The monomer–dimer gas on the trilayer square lattice with two types of bond

The infinite trilayer square lattice has sites A, B and C in each cell (r₁,r₂). With a bare letter meaning cell 0, the bonds of type 1 are the translates of A–B, B–B(1,0), B–B(0,1) and B–C; those of type 2 are the translates of A–A(1,0), A–A(0,1), C–C(1,0) and C–C(0,1). Dimers cover bonds, no two sharing a site, with activity 2z on type 1 and z on type 2, where z = 2. Bound the pressure p = lim (ln Z)/N per site.

Bounds are rounded outwards (lower ones down, upper ones up), and the gaps between them come from the printed numbers.

By Heilmann–Lieb the matching polynomial's roots are real, with squares x ≤ 4×10 = 40, as a path continues along bonds of total weight at most 10. So p is the mean of g(x) = ½ ln(1 + 2x), whose derivatives alternate in sign. By Godsil, ⟨xᵏ⟩ counts closed walks of length 2k on the tree of self-avoiding paths, each outward step weighted by its activity over z.

From A or C, the paths of 1, 2, … steps weigh 6, 40, 316, 2348, 16772, and the closed walks of 2, 4, … steps 6, 6² + 2×10 + 4×5 = 76, 6³ + 2×6×40 + 2×10² + 4×5² + 316 = 1312, then 27140 and 628432.
From B, the paths of 1, 2, … steps weigh 12, 96, 688, 4592, 30832, and the closed walks of 2, 4, … steps 12, 12² + 2×2×4 + 4×2×10 = 240, 12³ + 2×12×96 + 2×2×4² + 4×2×10² + 688 = 5584, then 140032 and 3674000.
With seven rings of 4 bonds per cell, of total weight 50, the mean first departs from that on the tree of all non-reversing paths at k = 4: 64904 − 8×50/3 = 194312/3.

For k = 0, 1, …, the moments mₖ = ⟨xᵏ⟩ begin 1, 8, 392/3, 2736, 194312/3, 4930864/3, 130632992/3, 3561743776/3. The means of (40 − x)xᵏ begin 32, 568/3, 7472/3, 134008/3, 2841616/3, 66601568/3.

A Gauss, Radau or Lobatto rule replaces the spectrum by a few weighted nodes with the same moments up to order K, fixing none, one or both ends of x's range as nodes. The others are the roots of a polynomial that is orthogonal under the weight which vanishes at those ends. The rule integrates a Hermite interpolant of g, whose remainder has one sign, so rules with a node at 0 give lower bounds and the others upper bounds.
K = 1: Lobatto gives (4/5) g(0) + (1/5) g(40), so p ≥ 0.439.
   Gauss gives g(8), so p ≤ 1.417.
K = 2: Radau gives (25/49) g(0) + (24/49) g(49/3), so p ≥ 0.861.
   Radau gives (384/409) g(71/12) + (25/409) g(40) ≈ 1.1980 + 0.1343, so p ≤ 1.333.
K = 3: Lobatto gives 0.4402 g(0) + 0.53613 g(934/71) + 0.02368 g(40) ≈ 0 + 0.8866 + 0.0520, so p ≥ 0.938.
   Gauss, from the roots of 75x² − 1902x + 5416, gives 0.74864 g(3.2689) + 0.25136 g(22.091) ≈ 0.75610 + 0.47893, so p ≤ 1.236.
K = 4: Radau, from the roots of 677x² − 22593x + 137485, gives 0.3288 g(0) + 0.5199 g(8.006) + 0.15128 g(25.366) ≈ 0 + 0.737 + 0.298, so p ≥ 1.035.
   Radau, from the roots of 6167x² − 134698x + 316965, gives 0.6892 g(2.683) + 0.3014 g(19.16) + 0.009425 g(40) ≈ 0.638 + 0.553 + 0.021, so p ≤ 1.212.
K = 5: Lobatto, from the roots of 316965x² − 9573908x + 51162667, gives 0.3000 g(0) + 0.5112 g(6.937) + 0.18516 g(23.268) + 0.003639 g(40) ≈ 0 + 0.690 + 0.357 + 0.008, so p ≥ 1.055.
   Gauss, from the roots of 135607x³ − 5585988x² + 54432809x − 76580792, gives 0.5513 g(1.687) + 0.3448 g(12.31) + 0.1039 g(27.20) ≈ 0.407 + 0.559 + 0.209, so p ≤ 1.175.

Gaps are relative to the last row's midpoint, p ≈ 1.13, and K = 9 is skipped.
K | p ≥ | p ≤ | gap/p
6 | 1.088 | 1.166 | 6.9%
7 | 1.096 | 1.150 | 4.8%
8 | 1.109 | 1.147 | 3.4%
10 | 1.118 | 1.137 | 1.7%
11 | 1.120 | 1.134 | 1.2%
These rules and 11 exact moments took 1 s. The Mayer series begins 8 − 392/3 + 3648 − 388624/3 ≈ −126016, with growing terms. At K = 8, knowing only x ≤ 80 gives p ≤ 1.149, and having no ceiling p ≤ 1.150, which multiply the gap by 1.1 and 1.1.

The covered share of the sites is ρ = ⟨zx/(1 + zx)⟩. Its derivatives in x alternate too, and the rules without the top node are Padé approximants. These are the first few.
ρ ≤ 8z/(1 + 8z) ≤ 0.9412
ρ ≥ 24z/(3 + 49z) ≥ 0.4752
ρ ≤ (600z + 5416z²)/(75 + 1902z + 5416z²) ≤ 0.8952
ρ ≥ (16248z + 276848z²)/(2031 + 67779z + 412455z²) ≥ 0.6377
K = 11 gives 0.764 ≤ ρ ≤ 0.806. The Bethe approximation, which ignores rings, gives p ≈ 1.1245, and that is not excluded by the bounds.